A moment bootstrap for the Hubbard model on the tetragonal lattice of chains at n = 1/2

Spin-½ electrons move on an infinite three-dimensional lattice. The bond vectors, in the lattice basis, are of two types:
  α (chains): (1,0,0), with t = 1
  β (between chains): (0,1,0), (0,0,1), with t = 0.5
Each site has six bonds.

  H = −Σ_bonds t T_ij + Σ_sites U d_i,

with T_ij = Σ_σ (c†_iσ c_jσ + h.c.), n_i = n_i↑ + n_i↓ and d_i = n_i↑ n_i↓. Here U = 2. There are n = 1/2 electrons per site, and e is the ground-state energy per site. Which families of operators raise the lower bound on e most?

Bounds on e are rounded outwards (lower ones down, upper ones up), and a tiny safety margin can shift even round values. Gaps and percentages come from the rounded bounds.

For any operators O_a, the matrix ⟨O_a† O_b⟩ is positive semidefinite. The expectation values (moments) of a ground state averaged over the symmetries of H obey this. So the least energy of all symmetric moments that do, and that have the given density, is a lower bound, which a sum of squares certifies. Sites are named by position, so 100 is the site at (1,0,0). The equation of motion
  [c↑(111), H] = −[c↑(011) + c↑(211)] − 0.5 [c↑(101) + c↑(110) + c↑(112) + c↑(121)] + 2 n↓(111) c↑(111)
suggests which O to try.

Positive density matrices on single bonds, kept throughout, give e ≥ −2.0001. At that optimum the amplitudes g = ⟨c†_i↑ c_j↑⟩ around a site have Σg² = 6 × 0.250² ≈ 0.375, above Pauli's limit ⟨n↑⟩(1 − ⟨n↑⟩) = 0.250 × 0.750 ≈ 0.188. Operators are taken from windows: those of radius 0 to 3, counted in bonds, around the site 000 hold 1, 7, 25 and 63 sites. Taking as O every c_i and c†_i in the largest window gives −1.1870. That optimum has Σg² = 2 × 0.1923² + 4 × 0.1045² ≈ 0.118. The site is empty, spin up, spin down or doubly occupied with probabilities 0.500, 0.250, 0.250 and 0, for which Cauchy–Schwarz allows 0.250(√0.500 + √0)² ≈ 0.125. Adding b_iσ = (2n_i,−σ − 1)c_iσ gives −1.1052. With windows of radius 0, 1, 2 and 3 this bound is −2.0001, −1.3995, −1.1588 and −1.1052.

Upper bounds come from trial states. Uncorrelated sites, filled at random so as to minimize just the on-site terms, have energy 0. A Hartree–Fock state with no appreciable local spins and about equal densities on all sites gives e ≤ −0.9924. Separate rods holding 2/3 of the bonds, in matrix-product states of bond dimension 50, give e ≤ −0.8556. A gap is the distance from a lower bound to −0.9924, relative to the energy 0.9924 gained over the uncorrelated sites.

Each round now tries every remaining family and keeps the best. One-site operators fill the window of radius 2, and the others that of radius 1, which has 6 bonds. Here a pair i, j is a bond; l is two bonds from i; ñ_i = n_i − 1; S is the spin. Adjoints and all spin components are included. The 4-site ρ is the density matrix of the sites 000 001 100 101. A ground state also has ⟨[H, O]⟩ = 0, which is tried for number-conserving O of low degree whose equation needs no new moments. Each entry is the rise of the rounded lower bound, in percent of the distance 0.1128 from −1.1052 to the upper bound, and 0 stands for anything under 0.05.
family | new moments at first | round 1 | round 2 | round 3
{n_i, n_i², S_i, c†_i c_j} | 133 | 0 | 0 | 0.1
{c_i c_i, c_i c_j} | 42 | 0 | 0 | 0
ñ_i c_j | 140 | 1.6 | 0.4 | 0.6
S_i c_j | 140 | 4.1 | kept | kept
c†_i c_j c_j | 139 | 0.5 | 0.1 | 0.2
S_i S_j | 8 | 0 | 0 | 0
ñ_i ñ_j | 8 | 0 | 0 | 0
S_i b_j | 140 | 2.6 | 0.6 | 1.0
c_i c_l | 36 | 0 | 0 | 0
S_i c_l | 302 | 0 | 1.1 | kept
S_i S_l | 24 | 0 | 0 | 0
4-site ρ | 275 | 0.4 | 0 | 0.1
⟨[H, O]⟩ = 0 | 0 | no equations | no equations | no equations
Once S_i c_j is in, the gain from S_i c_l grows from 0% to 1.1%. Most of what S_i b_j offered in round 1 is also supplied by S_i c_j. Most of what ñ_i c_j offered in round 1 is also supplied by S_i c_j.

In the ladder each row adds to those above it. The last columns are some uncertified means at one optimum. Sums and limits use their unrounded values.
added | moments | largest matrix | seconds for this solve alone | lower bound | gap | d_i | T_ij on α | T_ij on β | S_i·S_j on α | S_i·S_j on β | Σg² | its Cauchy–Schwarz limit
bonds only | 18 | 4 | <0.1 | −2.0001 | 102% | 0.000 | 1.000 | 1.000 | 0.000 | 0.000 | 0.375 | 0.125
c_i | 65 | 63 | 0.1 | −1.1870 | 20% | 0.000 | 0.769 | 0.418 | −0.022 | −0.053 | 0.118 | 0.125
b_i | 159 | 126 | 0.7 | −1.1052 | 11% | 0.024 | 0.749 | 0.405 | −0.100 | −0.075 | 0.111 | 0.175
S_i c_j | 299 | 138 | 1 | −1.1006 | 11% | 0.030 | 0.749 | 0.411 | −0.053 | −0.005 | 0.112 | 0.178
S_i c_l | 611 | 168 | 3 | −1.0994 | 11% | 0.030 | 0.748 | 0.411 | −0.051 | −0.008 | 0.112 | 0.179
S_i b_j | 773 | 180 | 5 | −1.0983 | 11% | 0.031 | 0.747 | 0.412 | −0.049 | −0.012 | 0.112 | 0.179
all the others at once | 1606 | 204 | 13 | −1.0975 | 11% | 0.032 | 0.750 | 0.412 | −0.049 | −0.013 | 0.113 | 0.180

From the bound −1.0983 after round 3, leaving out c_i costs 0.4493; b_i costs 0.0620; S_i c_j costs 0.0039; S_i c_l costs 0.0016; S_i b_j costs 0.0011.

The gap 0.1051 of the best bound splits among the terms of H by the difference of their uncertified means:
term | coefficient per site | mean in the bound | in the best trial state | part of the gap
d_i | 2 | 0.0324 | 0.0625 | 0.060
T_ij on α bonds | −1 | 0.7499 | 0.7456 | 0.004
T_ij on β bonds | −1 | 0.4124 | 0.3719 | 0.041

Result: −1.0975 ≤ e ≤ −0.9924, a gap of 11%.